Testing a trial state with one node for a quadratic-plus-quartic potential in five dimensions

(a) A particle in five dimensions has H = −∇² + V with V = 4r⁴ − r²/4 (ħ²/2m = 1). E₀ < E₁ < … are its levels among radial states. Here ∇²ψ = ψ″ + 4ψ′/r, with weight r⁴. The state ψ = (r − 9/10)φ with φ = e^(−3r) has as many nodes as the eigenfunction of E₁, and mean energy C. Prove or refute the claim E₁ ≤ C.
(b) E₀ < E₁ < … are its levels with angular momentum ℓ = 1. Writing ψ = rYf(r), with Y a spherical harmonic, makes f a radial function in 7 dimensions, with ∇²f = f″ + 6f′/r and weight r⁶. The state f = (r − 13/12)φ with φ = e^(−4r) has as many nodes as the eigenfunction of E₁, and mean energy C. The rest is as in (a).

Bounds are rounded outwards (lower ones down, upper ones up), and C is rounded towards E₁. Gaps and percentages come from the rounded numbers as printed.

(a) The variational principle covers the trial state only if it is orthogonal to the exact lowest state. Here ψ′/φ = 37/10 − 3r. Averaging over the normalized φ², ⟨rⁿ⁺¹⟩/⟨rⁿ⟩ = (n + 5)/6, so ⟨r⟩ = 5/6, ⟨r²⟩ = 5/6, ⟨r³⟩ = 35/36, ⟨r⁴⟩ = 35/27, ⟨r⁵⟩ = 35/18 and ⟨r⁶⟩ = 175/54. Then
  norm = ⟨r² − 9r/5 + 81/100⟩ = 5/6 − 3/2 + 81/100 = 43/300
  kinetic = ⟨9r² − 111r/5 + 1369/100⟩ = 15/2 − 37/2 + 1369/100 = 269/100
  potential = ⟨4r⁶ − 36r⁵/5 + 299r⁴/100 + 9r³/20 − 81r²/400⟩ = 350/27 − 14 + 2093/540 + 7/16 − 27/160 = 895/288
so C = (269/100 + 895/288)/(43/300) = 41743/1032 > 40.44.

The harmonic potential V₀ = 9r² has levels eₙ = 3(4n + 5). Since
  V − V₀ + 43/8 = 4r⁴ − 37r²/4 + 43/8 = 4(r² − 37/32)² + 7/256 ≥ 0
min–max gives E₁ ≥ 27 − 43/8 = 173/8.

A second Ritz value is always an upper bound. Take φ = √r·e^(−2r²) and the orthogonal χ = (r² − 3/4)φ. Matrix elements are taken as (g, Hh) = ∫(g′h′ + Vgh). Averaging over the normalized φ², ⟨rⁿ⁺²⟩/⟨rⁿ⟩ = (n + 6)/8, so ⟨1/r²⟩ = 2, ⟨r²⟩ = 3/4, ⟨r⁴⟩ = 3/4, ⟨r⁶⟩ = 15/16 and ⟨r⁸⟩ = 45/32. Then
  (φ, Hφ) = ⟨4r⁴ + 63r²/4 − 4 + 1/(4r²)⟩ = 3 + 189/16 − 4 + 1/2 = 181/16
  (φ, Hχ) = ⟨4r⁶ + 51r⁴/4 − 381r²/16 + 17/4 − 3/(16r²)⟩ = 15/4 + 153/16 − 1143/64 + 17/4 − 3/8 = −43/64
  (χ, Hχ) = ⟨4r⁸ + 39r⁶/4 − 331r⁴/8 + 2119r²/64 − 33/8 + 9/(64r²)⟩ = 45/8 + 585/64 − 993/32 + 6357/256 − 33/8 + 9/32 = 1209/256
  ‖χ‖² = ⟨r⁴ − 3r²/2 + 9/16⟩ = 3/4 − 9/8 + 9/16 = 3/16
The Ritz values solve (E − 181/16)(E − 403/16) = 1849/768, so E₀ ≤ 73/4 − √((111/16)² + 1849/768) = 73/4 − √29109/24 < 11.15 and E₁ ≤ 73/4 + √((111/16)² + 1849/768) = 73/4 + √29109/24 < 25.36. That is less than C, so the claim is true here.

So 21.62 ≤ E₁ ≤ 25.36, a gap of 27% of the spacing E₁ − E₀ (14.1). Numerically (uncertified) E₁ ≈ 25.153. On the same scale the lower bound misses it by 25%, and the upper by 1.5%.

(b) Here f′/φ = 16/3 − 4r. Averaging over the normalized φ², ⟨rⁿ⁺¹⟩/⟨rⁿ⟩ = (n + 7)/8, so ⟨r⟩ = 7/8, ⟨r²⟩ = 7/8, ⟨r³⟩ = 63/64, ⟨r⁴⟩ = 315/256, ⟨r⁵⟩ = 3465/2048 and ⟨r⁶⟩ = 10395/4096. Then
  norm = ⟨r² − 13r/6 + 169/144⟩ = 7/8 − 91/48 + 169/144 = 11/72
  kinetic = ⟨16r² − 128r/3 + 256/9⟩ = 14 − 112/3 + 256/9 = 46/9
  potential = ⟨4r⁶ − 26r⁵/3 + 40r⁴/9 + 13r³/24 − 169r²/576⟩ = 10395/1024 − 15015/1024 + 175/32 + 273/512 − 1183/4608 = 1421/1152
so C = (46/9 + 1421/1152)/(11/72) = 7309/176 > 41.52.

The harmonic potential V₀ = 49r²/4 has levels eₙ = (7/2)(4n + 7). Since
  V − V₀ + 49/5 = 4r⁴ − 25r²/2 + 49/5 = 4(r² − 25/16)² + 11/320 ≥ 0
min–max gives E₁ ≥ 77/2 − 49/5 = 287/10.

Take φ = √r·e^(−2r²) and the orthogonal χ = (r² − 1)φ. Averaging over the normalized φ², ⟨rⁿ⁺²⟩/⟨rⁿ⟩ = (n + 8)/8, so ⟨1/r²⟩ = 4/3, ⟨r²⟩ = 1, ⟨r⁴⟩ = 5/4, ⟨r⁶⟩ = 15/8 and ⟨r⁸⟩ = 105/32. Then
  (φ, Hφ) = ⟨4r⁴ + 63r²/4 − 4 + 1/(4r²)⟩ = 5 + 63/4 − 4 + 1/3 = 205/12
  (φ, Hχ) = ⟨4r⁶ + 47r⁴/4 − 111r²/4 + 21/4 − 1/(4r²)⟩ = 15/2 + 235/16 − 111/4 + 21/4 − 1/3 = −31/48
  (χ, Hχ) = ⟨4r⁸ + 31r⁶/4 − 95r⁴/2 + 46r² − 13/2 + 1/(4r²)⟩ = 105/8 + 465/32 − 475/8 + 46 − 13/2 + 1/3 = 779/96
  ‖χ‖² = ⟨r⁴ − 2r² + 1⟩ = 5/4 − 2 + 1 = 1/4
The Ritz values solve (E − 205/12)(E − 779/24) = 961/576, so E₀ ≤ 1189/48 − √((123/16)² + 961/576) < 16.98 and E₁ ≤ 1189/48 + √((123/16)² + 961/576) < 32.57. That is less than C, so the claim is true here.

So 28.70 ≤ E₁ ≤ 32.57, a gap of 25% of the spacing E₁ − E₀ (15.5). Numerically (uncertified) E₁ ≈ 32.424. On the same scale the lower bound misses it by 24%, and the upper by 0.94%.